One electron on the bare nuclei of CH₆OSi (SMILES CO[SiH3])

The 9 nuclei of CH₆OSi are fixed by this idealized Z-matrix, in bohr and degrees:
C1
O2 C1 2.7
Si3 O2 3.15 C1 118
H4 C1 2.05 O2 111 Si3 60
H5 C1 2.05 O2 108 Si3 180
H6 C1 2.05 O2 111 Si3 −60
H7 Si3 2.8 O2 109 C1 60
H8 Si3 2.8 O2 110 C1 180
H9 Si3 2.8 O2 109 C1 −60
One nonrelativistic electron in ℝ³ has H = −½Δ − Σ Zᵢ/rᵢ in atomic units. We enclose the deepest levels of this ion, CH₆OSi³³⁺.

Bounds are rounded outwards (lower ones down, upper ones up). Percentages come from the printed numbers.

Near a nucleus Z, the other 8 attract by Φ + U₁ + U₂ + …, where the multipole Uₗ has the angular mean square (Mₗrˡ)²/(2l+1), so M₁ is the field. Its 1s level should be near e = −Z²/2 − Φ. Distances are shown rounded, but all sums use them unrounded.
O2: Φ = 6/2.7 + 14/3.15 + 2×1/3.93 + 1/3.86 + 2×1/4.85 + 1/4.88 ≈ 8.052, so e ≈ −40.052. The fields, 1.4 from Si3, 0.82 from C1, 0.067 from H5, 0.065 from H4 and 4 more, combine to M₁ = 1.37; M₂ = 0.525 and M₃ = 0.221.
Si3: Φ = 6/5.02 + 8/3.15 + 2×1/5.50 + 1/6.75 + 3×1/2.8 ≈ 5.318, so e ≈ −103.318. The fields, 0.81 from O2, 0.24 from C1, 0.13 from H7, 0.13 from H8 and 4 more, combine to M₁ = 0.971; M₂ = 0.252 and M₃ = 0.110.

Cutting space into disjoint balls and their exterior, with Neumann conditions, lowers every level. For a nucleus alone in a ball of radius d, the slopes of hydrogen's regular s and p solutions at Zd give floors, in units of Z²: Si (d = 1) has its first two levels above −0.501×196 and −0.127×196; O (d = 0.7) has its first two levels above −0.503×64 and −0.181×64; C (d = 0.7) has no level under −0.522×36; H (d = 0.6) has no level under −2.557. In Si3's ball the others attract by at most Σ Z/(distance − 1) ≈ 6/4.02 + 8/2.15 + 2×1/4.50 + 1/5.75 + 3×1/1.8, which rounds up to 7.5. The exterior's potential is harmonic, so it is lowest on some ball's surface. For each ball, here are that attraction, the floors under its first two levels, and the floor under the potential on its surface.
ball | others | first | second | surface
C1 | 10.0 | −28.8 | – | −18.6
O2 | 10.4 | −42.6 | −22.0 | −21.9
Si3 | 7.5 | −105.7 | −32.4 | −21.5
H4 (the worst H) | 10.7 | −13.3 | – | −12.4
So at most 2 levels lie under ρ = −32.4, set by Si3's second level, and the ground energy is at least −105.7, against −578 for the united atom. The balls tried give no ρ a full hartree above the 1s levels of C, so those aren't enclosed.

With that count, Temple's lower bound lies about σ²/(−32.4 − e) under the energy of a trial function with variance σ². A plain 1s has σ² ≈ M₁²/Z² + 9M₂²/2Z⁴ + 45M₃²/Z⁶. The factor 1 + Σ Uₗ(1/(lZ²) + r/((l+1)Z)), over l ≤ L, cancels those multipoles and gains about 9M₁²/4Z⁴ + 15M₂²/2Z⁶ + 525M₃²/8Z⁸.
O2: σ² ≈ 1.37²/64 + 0.525²/910 + 0.221²/5825 ≈ 0.030, and with every remainder bounded it is at most 0.030, costing 0.030/7.65 = 0.0039. Polarizing gains 0.0010 + 7.9×10⁻⁶ + 1.9×10⁻⁷, and leaves σ² ≤ 0.00033, 1.9×10⁻⁵, 8.3×10⁻⁶ for L = 1, 2, 3.
Si3: σ² ≈ 0.971²/196 + 0.252²/8537 + 0.110²/167323 ≈ 0.0048, and with every remainder bounded it is at most 0.0049, costing 0.0049/70.9 = 6.9×10⁻⁵. Polarizing gains 5.5×10⁻⁵ + 6.3×10⁻⁸ + 5.4×10⁻¹⁰, and leaves σ² ≤ 8.1×10⁻⁶, 1.0×10⁻⁷, 2.3×10⁻⁸ for L = 1, 2, 3.

Lehmann's method treats the 2 functions together: if (H−λ)(H−ρ) is negative on the span of m of them, m levels lie between λ and ρ. Terms between sites are bounded by Cauchy–Schwarz. This and Ritz's upper bounds take 0.2 s of interval arithmetic. The table has each level's enclosure without polarization, its widths before rounding as L grows, and the best enclosure.
level | near | L=0 | widths at L=1, 2, 3 | best | width/Φ
1 | Si3 | [−103.318465, −103.318396] | 1×10⁻⁷, 1×10⁻⁹, 3×10⁻¹⁰ | [−103.318451844, −103.318451843] | 2×10⁻⁸%
2 | O2 | [−40.0557, −40.0517] | 4×10⁻⁵, 2×10⁻⁶, 9×10⁻⁷ | [−40.0528327, −40.0528317] | 1×10⁻⁵%

To more digits O2's e is in [−40.0517966, −40.0517965], so level 2 lies between 0.00103 and 0.00104 below it. The balls' −105.7 was 2.3% too low.